Moment hierarchy for the mixed-field Ising antiferromagnet on the Union Jack lattice, J = (1, 0.8), g = 1.2, h = 1.2

Spins 1/2 with Pauli matrices X, Y, Z sit on the infinite Union Jack lattice (the dual of the tiling 4.8²). Its 2D cell has two sites (A, B), and A(1,0) is A shifted by (1,0) cells. Each cell's six bonds form two symmetry classes:
class 1, J₁ = 1: A–A(1,0), A–A(0,1) (making a connected net)
class 2, J₂ = 0.8: A–B, A–B(1,0), A–B(0,−1), A–B(1,−1) (making a connected net)
H = Σ J ZᵢZⱼ − h Σ Xᵢ − g Σ Zᵢ counts each bond once, with g = 1.2 and h = 1.2. Bound the ground-state energy per site, e.

Bounds and proved ranges are rounded outwards (lower ends down, upper ends up). Gaps and percentages come from the printed numbers.

Let z₁, z₂ be the means of ⟨ZZ⟩ over each class, x(A), x(B) those of ⟨X⟩ over each letter's sites and m(A), m(B) those of ⟨Z⟩ over each letter's sites. Then e = z₁ + 1.6 z₂ − 0.6 x(A) − 0.6 x(B) − 0.6 m(A) − 0.6 m(B). Squares give a first bound. Products are symmetrized, so that anticommuting strings cancel, and a string outside H is bounded by ±1.
Call A site 0 and A(1,0), A(−1,0), A(0,1), A(0,−1), B, B(1,0), B(0,−1), B(1,−1) sites 1 to 8, with T₁ = Z₀Z₁+Z₀Z₂+Z₀Z₃+Z₀Z₄, T₂ = Z₀Z₅+Z₀Z₆+Z₀Z₇+Z₀Z₈, T₃ = X₀ and T₄ = Z₀. For V = −1.28 − 0.2 T₁ + T₃ − 0.21 T₄,
  0 ≤ V² = 1.6384 + 0.512 T₁ − 2.56 T₃ + 0.5376 T₄ + 0.04 T₁² − 0.4 T₁T₃ + 0.084 T₁T₄ + T₃² − 0.42 T₃T₄ + 0.0441 T₄².
On average T₁ = 4z₁, T₃ = x(A), T₄ = m(A), T₁² ≤ 16, T₁T₃ = 0, T₁T₄ = 4m(A), T₃² = 1, T₃T₄ = 0 and T₄² = 1, so 2.048 z₁ − 2.56 x(A) + 0.8736 m(A) ≥ −3.3225.
Call B site 0 and A, A(−1,0), A(0,1), A(−1,1) sites 1 to 4, with T₁ = Z₀Z₁+Z₀Z₂+Z₀Z₃+Z₀Z₄, T₂ = X₀ and T₃ = Z₀. For V = −1.99 − 0.66 T₁ + T₂ + T₃,
  0 ≤ V² = 3.9601 + 2.6268 T₁ − 3.98 T₂ − 3.98 T₃ + 0.4356 T₁² − 1.32 T₁T₂ − 1.32 T₁T₃ + T₂² + 2T₂T₃ + T₃².
On average T₁ = 4z₂, T₂ = x(B), T₃ = m(B), T₁² ≤ 8 + 8z₁, T₁T₂ = 0, T₁T₃ = 4m(A), T₂² = 1, T₂T₃ = 0 and T₃² = 1, so 3.4848 z₁ + 10.5072 z₂ − 3.98 x(B) − 5.28 m(A) − 3.98 m(B) ≥ −9.4449.
Multiplying by 0.2301 and 0.1517 and adding gives e ≥ −2.1973 + R, with the remainder R = 0.00012 z₁ + 0.00606 z₂ − 0.01095 x(A) + 0.00377 x(B) − 0.00004 m(A) + 0.00377 m(B) (rounded away from zero). Since z₁ ≥ −1, z₂ ≥ −1, x(A) ≤ 1, x(B) ≥ −1, m(A) ≤ 1 and m(B) ≥ −1, R ≥ −0.02471. So e ≥ −2.2221.

Any state bounds e from above. These repeat a unit along the given cell vectors, perhaps with commuting or disjoint gates on top, so that interval arithmetic can evaluate them on the infinite lattice.
optimized unit | repeated by | e ≤
four unentangled spins | (1,1) (1,−1) | −1.9452
four spins with 12 commuting gates exp(−iθSᶻSᶻ), one a bond, in local axes | (1,1) (1,−1) | −1.9519
one 16-site cluster | (2,2) (2,−2) | −1.9502
one 16-site cluster joined by three 4-site gates | (2,2) (2,−2) | −1.9522

The matrix ⟨P†Q⟩ over any list of operators is positive semidefinite in every state. A ground state averaged over symmetries keeps its energy, so entries can be equated under translations and 8 point operations, and many vanish or coincide by spin symmetries and time reversal. Optimizing over the remaining entries, or moments, is a semidefinite program, whose dual certificate is verified in interval arithmetic. Lists are centred on A and B, with 1 included, and reach is the sum of an operator's sites' distances from the centre, in bonds. For example, with A, A(1,0), B, A(−1,0) as sites 0 to 3, the matrix's real part includes
P \ Q | Z₀ | Z₁ | Z₂ | Z₃ | iY₀
Z₀ | 1 | z₁ | z₂ | z₁ | x(A)
Z₁ | z₁ | 1 | ⟨Z₁Z₂⟩ | ⟨Z₁Z₃⟩ | 0
Z₂ | z₂ | ⟨Z₁Z₂⟩ | 1 | z₂ | 0
Z₃ | z₁ | ⟨Z₁Z₃⟩ | z₂ | 1 | 0
iY₀ | x(A) | 0 | 0 | 0 | 1

rung | operators added (how many at each centre) | moments | e ≥ | relative gap to −1.9522 | seconds
1 | X, Y, Z to reach 1 (27+15); H's own bond strings to reach 1 (8+4) | 50 | −1.9939 | 2.1% | <0.1
2 | X, Y, Z to reach 2 (75+63); H's own bond strings to reach 4 (56+48) | 279 | −1.9775 | 1.3% | 0.3
3 | other Pauli strings on bonds to reach 2 (128+64) | 1102 | −1.9570 | 0.25% | 2
4 | other Pauli strings on bonds to reach 3 (320+224) | 2507 | −1.9541 | 0.097% | 14

Starting from rung 3's −1.9570, each group of operators is either dropped or extended by one shell, and the extensions' gains were used to choose rung 4:
operators | e ≥ if dropped | next reach (how many) | moments | e ≥ if extended
X, Y, Z | −1.9618 | 3 (147+135) | 1532 | −1.9559
H's own bond strings | −1.9581 | 5 (96+84) | 1365 | −1.9566
other Pauli strings on bonds | −1.9775 | 3 (320+224) | 2507 | −1.9541
Dropping other Pauli strings on bonds costs most, 0.0205 or 427% of that rung's gap. Of the extensions that were run, that of other Pauli strings on bonds gains most, 0.0029 or 60% of that rung's gap.

Rung 4 raises the −2.2221 worked out above to −1.9541, with a separate certificate that isn't printed. So −1.9541 ≤ e ≤ −1.9522. Diagonalizing 16 sites with periods (2,2) (2,−2) gives an uncertified −1.9528. Minimizing and maximizing a mean under rung 3 and e ≤ −1.9522 bounds it too.
symmetry-averaged mean | rung 4, uncertified | best trial state | proved range
z₁ | −0.860 | −0.867 | −0.909 to −0.784
z₂ | −0.034 | −0.032 | −0.066 to −0.013
x(A) | 0.357 | 0.346 | not run
x(B) | 0.688 | 0.689 | not run
m(A) | −0.033 | −0.032 | not run
m(B) | 0.721 | 0.721 | 0.639 to 0.791
ZZ on A–A(1,1) (2 steps) | 0.861 | not run | 0.787 to 0.911
ZZ on A–B(−1,0) (2 steps) | −0.023 | not run | −0.052 to 0.000
ZZ on A–B(−1,1) (3 steps) | −0.026 | not run | −0.065 to 0.010
ZZ on A–A(2,1) (3 steps) | −0.858 | not run | not run
ZZ on A–A(2,2) (4 steps) | 0.867 | not run | not run

At other values of h, rung 3 and a state with commuting gates, its repeating unit and angles chosen afresh for each row, give these bounds, beside some of the rung's uncertified means:
h | e ≥ | e ≤ | relative gap | x(A) | x(B) | ZZ on A–A(1,1)
0.45 | −1.6572 | −1.6569 | 0.018% | 0.15 | 0.35 | 0.97
0.7 | −1.7330 | −1.7322 | 0.046% | 0.22 | 0.49 | 0.94
0.95 | −1.8343 | −1.8319 | 0.13% | 0.30 | 0.60 | 0.90
1.45 | −2.0979 | −2.0893 | 0.41% | 0.44 | 0.75 | 0.80
1.7 | −2.2549 | −2.2420 | 0.58% | 0.52 | 0.80 | 0.73
2.2 | −2.6118 | −2.5889 | 0.88% | 0.67 | 0.87 | 0.55